The transverse-field Ising model on an 8-site fragment of the triangular lattice, at Γ = 2

With Pauli matrices on 8 sites, H = C − Γ Σ Xᵢ and C = Σ J ZᵢZⱼ over 11 bonds:
J = 1 on 1–2, 1–3, 2–3, 2–4, 3–4, 4–5, 4–6, 5–6, 5–8, 6–7, 6–8
Bound the lowest energy E₀.

Bounds are rounded outwards (lower ones down, upper ones up), and the values g(b) are rounded down before they are summed. Errors come from the printed bounds.

C is least, −7, in 2 configurations, such as {2,3,5,6} down, which frustrates 2–3, 5–6. So −7 − 8×2 = −23 ≤ E₀ ≤ −16, the energy with every X = 1. Give each site half of its bonds' energy, of size at most ½Σ|J|. Xᵢ anticommutes with that, so E₀ ≥ −√(2² + 0.5²) − 2×√(2² + 1²) − 3×√(2² + 1.5²) − 2×√(2² + 2²) ≥ −19.691.

No off-diagonal element is positive, so E₀ ≥ min Hψ/ψ over configurations, for any ψ > 0 (Barta). Take ψ = r^(C/2) with r = 0.81. If flipping site i raises C by 2bᵢ, then Hψ/ψ = Σ g(bᵢ) with g(b) = −b/2 − 2×0.81ᵇ, which is at least −2.861 at b = 4, −2.563 at 3, −2.313 at 2, −2.12 at 1, −2 at 0, −1.97 at −1, −2.049 at −2, −2.264 at −3, −2.647 at −4. The worst configuration at each value of C:
C | configurations | down spins of the worst | Hψ/ψ
−7 | 2 | {2,3,5,6} | g(4) + 3g(2) + 4g(1) ≥ −18.28
−5 | 18 | {2,3,6} | g(4) + 2g(2) + 3g(1) + g(0) + g(−1) ≥ −17.817
−3 | 56 | {1,2,3,5,6} | g(4) + 2g(2) + 2g(1) + 2g(−1) + g(−2) ≥ −17.716
−1 | 72 | {1,4} | g(4) + g(2) + 2g(1) + 2g(−1) + 2g(−2) ≥ −17.452
1 | 44 | {5,6} | 2g(2) + 2g(1) + g(0) + g(−2) + 2g(−3) ≥ −17.443
3 | 28 | {6} | g(4) + g(1) + g(0) + g(−1) + 2g(−2) + 2g(−3) ≥ −17.577
5 | 24 | {1…6} | g(2) + g(1) + g(0) + g(−1) + g(−2) + 2g(−3) + g(−4) ≥ −17.627
7 | 8 | {1} | g(2) + 3g(−1) + g(−2) + g(−3) + 2g(−4) ≥ −17.83
9 | 2 | {7} | g(1) + 3g(−2) + 3g(−3) + g(−4) ≥ −17.706
11 | 2 | {} | g(−1) + 2g(−2) + 3g(−3) + 2g(−4) ≥ −18.154
So Barta's bound is E₀ ≥ −18.28.

The eigenvector certifies −17.11908 ≤ E₀ ≤ −17.11907. It has mean X ≈ 0.94, and weight ≈ 0.042 on the 2 minima of C. Optimized Barta and Rayleigh bounds, with sizes counted after symmetry, and errors from that upper end relative to the 1.11907 that it gains below −16:
  log ψ ∝ C (1 parameter): −18.256 (102%) and −17.094 (2.2%)
  a weight per bond (9 parameters): −17.744 (56%) and −17.102 (1.5%)
  + ZᵢZⱼ at distance 2 (16 parameters): −17.236 (10%) and −17.1180 (0.096%)
  + all ZᵢZⱼ (22 parameters): −17.195 (6.8%) and −17.11880 (0.024%)
  + any function of each bᵢ (28 parameters): −17.144 (2.2%) and −17.11903 (<0.01%)
Minimizing ⟨H⟩ subject only to ⟨O†O⟩ ≥ 0 needs no enumeration. It gives −17.171 (4.6%; 73 moments) with O spanned by 1 and single Paulis, −17.171 (4.6%; 141 moments) with bond ZZ too and −17.11959 (0.046%; 677 moments, 0.4 s) with all bond strings.

The two simple lower bounds at other fields, each retuned, with wC shared out among the sites and the rest bounded by C's minimum:
Γ | w | anticommutation ≥ | r | Barta ≥ | E₀ ≤
0.25 | 0.15 | −8.59 | 0.482 | −7.67 | −7.18
1 | 0.55 | −13.34 | 0.701 | −11.52 | −10.05
3 | 1 | −26.64 | 0.8607 | −25.65 | −24.78
10 | 1 | −80.85 | 0.9525 | −80.56 | −80.26